The fifth ⁴Pᵉ level of Ar¹⁵⁺, by projecting the repulsion

Ar¹⁵⁺ has three electrons around a clamped point nucleus of charge Z = 18. In the continuum, H = Σᵢ(pᵢ²/2 − 18/rᵢ) + Σᵢ<ⱼ 1/rᵢⱼ hartree. The sector ⁴Pᵉ has spin 3/2, L = 1 and even parity, with multiplets at E₁ ≤ E₂ ≤ …. Enclose E₅.

Bounds and ranges are rounded outwards (lower ends down, upper ends up), with levels without repulsion and the blocks' levels rounded down. The shares kept and each step's gap come from the printed numbers.

Without repulsion the orbitals lie at −162/n², and ⁴Pᵉ begins with 1s2p² at −243; 1s2p3p at −220.5; 1s2p4p at −212.625; 1s2p5p at −208.98; 1s2p6p at −207; 1s2p7p at −205.807. So E₅ ≥ −207. As Z → ∞ the fifth level becomes 1s2p6p. The hydrogenic Slater integrals of 1s2p6p, in units of Z, are F⁰ = 59/243, G¹ = 112/2187 for 1s2p; F⁰ = 0.02748, G¹ = 0.001599 for 1s6p; F⁰ = 0.02576, F² = 0.002683, G⁰ = 7.900×10⁻⁴, G² = 0.001062 for 2p6p.

For a projector P on pair functions, Cauchy–Schwarz gives 1/r₁₂ ≥ P(P r₁₂ P)⁻¹P (Bazley). With a single function this replaces ⟨1/r₁₂⟩ by 1/⟨r₁₂⟩. At Z = 18 the three pairs of 1s2p6p ⁴Pᵉ are:
pair | number | ⟨1/r₁₂⟩ | ⟨r₁₂⟩ | share kept
1s2p ³P° | 1 | F⁰ − G¹/3 = 4.063 | 0.2990 | 82%
1s6p ³P° | 1 | F⁰ − G¹/3 = 0.4850 | 2.946 | 70%
2p6p ³Pᵉ | 1 | F⁰ − F²/5 + G⁰ − G²/5 = 0.4644 | 2.961 | 73%
Summed over pairs, that keeps 4.02 of a repulsion of 5.01.

Let P cover all pairs from 1s, 2p–6p, so that an electron outside this set feels no repulsion. Lower all omitted orbitals of each l to the first of them, written for instance ≥7p (Fox). This comparison Hamiltonian splits into blocks. The inner block, with all three in the set, has 15 states, starting at −233.337, −213.859, −207.313, −204.305 and −202.690. The others have infinitely degenerate levels. Here are the lowest few, one for each symmetry of the core, which is named by its largest component:
1s2p ³P° + ≥7p: −198.963 − 162/49 ≥ −202.270
1s + ≥3d, ≥3d: −162.000 − 162/9 − 162/9 ≥ −198.000
No such block undercuts −202.690, so E₅ ≥ −202.690.

Next we add hydrogenic shells or compact orbitals r^(l+j) exp(−14.4r), j = 0, 1, …, whose one-electron levels are also replaced by lower bounds. Compact (1,1) means one s and one p in all. At each step E₅ lies above the lesser of the two block columns, and below full CI in the same orbitals, all verified in interval arithmetic. Gaps are relative to 4.894, the best CI energy's rise above −207, and times leave out the integrals and the other moves.
step | added | states | inner block's fifth level | lowest other block | CI | gap | seconds | other moves tried, and their gaps
1 | 1s, 2p–6p | 15 | −202.690 | ³P° + ≥7p at −202.270 | −201.798 | 18% | 0.03 | –
2 | compact (1,1) | 42 | −202.368 | ³P° + ≥7p at −201.962 | −201.844 | 11% | 0.01 | 7p: 13%
3 | 7p | 56 | −202.333 | ³P° + ≥8p at −201.186 | −202.044 | 5.9% | 0.01 | compact (2,2,1): 7.2%
4 | compact (2,2,1) | 176 | −202.213 | ³P° + ≥8p at −201.089 | −202.066 | 3.0% | 0.03 | 8p: 5.3%
5 | compact (3,3,2,1) | 404 | −202.172 | ³P° + ≥8p at −201.069 | −202.077 | 1.9% | 0.1 | 8p: 2.4%; 3d: 2.9%
6 | compact (5,4,3,2) | 843 | −202.150 | ³P° + ≥8p at −201.059 | −202.086 | 1.3% | 0.09 | 8p: 1.5%; 3d: 1.9%
7 | compact (7,6,5,4,3) | 2811 | −202.127 | ³P° + ≥8p at −201.051 | −202.097 | 0.61% | 0.2 | 8p: 0.94%; 3d: 1.3%
8 | 8p | 3104 | −202.123 | ³P° + ≥9p at −200.519 | −202.103 | 0.41% | 0.4 | 3d: 0.59%
9 | 9p | 3415 | −202.122 | ³P° + ≥10p at −200.139 | −202.105 | 0.35% | 0.4 | 3d: 0.41%
10 | 10p | 3744 | −202.121 | ³P° + ≥11p at −199.858 | −202.106 | 0.31% | 0.4 | 3d: 0.33%
11 | 11p | 4091 | −202.120 | ³P° + ≥12p at −199.644 | −202.106 | 0.29% | 0.3 | 3d: 0.29%
12 | 3d | 4648 | −202.120 | ³P° + ≥12p at −199.644 | −202.106 | 0.29% | 0.5 | 12p: 0.29%
Thus −202.120 ≤ E₅ ≤ −202.106, from step 12.

These diagnostics are uncertified, and use unrounded values. The last CI state's repulsion of 4.77 comes mainly from the pair symmetries below. The fourth column is the share that the projection misses in each step's own CI state. The last is how far the fifth inner level, whichever state that then is, falls if this symmetry's repulsion is dropped.
symmetry | pairs | repulsion | missed at steps 1–12 | fall
³P° | 2.00 | 4.35 | 16%, 4.4%, 3.4%, 1.2%, 0.66%, 0.40%, 0.19%, 0.18%, 0.18%, 0.18%, 0.18%, 0.18% | 4.43
³Pᵉ | 1.00 | 0.419 | 30%, 13%, 5.0%, 2.9%, 1.4%, 0.82%, 0.41%, 0.37%, 0.36%, 0.35%, 0.35%, 0.28% | 0.428
In all 0.0088 is missed, 87% of it in ³P° pairs, against a last gap of 0.014. Traces aside, the CI state (in brackets, the inner block's) has 1.000 (1.000) s and 2.000 (2.000) p electrons, and in unscreened orbitals it includes 83% (83%) 1s2p6p, 11% (10%) 1s2p7p, 4.0% (3.9%) 1s2p5p and 0.86% (0.81%) 1s2p8p.

A core with L = 0 and even parity can't couple with a free electron to Pᵉ. The ⁴Pᵉ continuum starts at the lowest ³P° level of Ar¹⁶⁺, which a separate calculation puts in [−198.512, −198.510]. So E₅ is bound by 3.594 to 3.610 hartree (97.79 to 98.24 eV). Step 12's other eigenvalues put E₁ in [−232.256, −232.236], E₂ in [−213.072, −213.059], E₃ in [−206.664, −206.652] and E₄ in [−203.715, −203.702]. With the inner block's next level in place of its fifth, the lower bound on E₆ first clears −202.106 at step 2, with −201.962, and reaches −201.162 at step 11, which proves E₆ − E₅ ≥ 0.944.

Beyond first order, Δ = E₅ + (23/36)Z² − 0.27847Z lies in [−0.133, −0.118]. Projection and CI at other charges give:
Si¹¹⁺, Z = 14 (1s, 2p–11p, 3d + 25 compact): E₅ in [−121.4529, −121.4437], Δ in [−0.1293, −0.1200]
Fe²³⁺, Z = 26 (1s, 2p–12p + 25 compact): E₅ in [−424.786, −424.767], Δ in [−0.138, −0.118]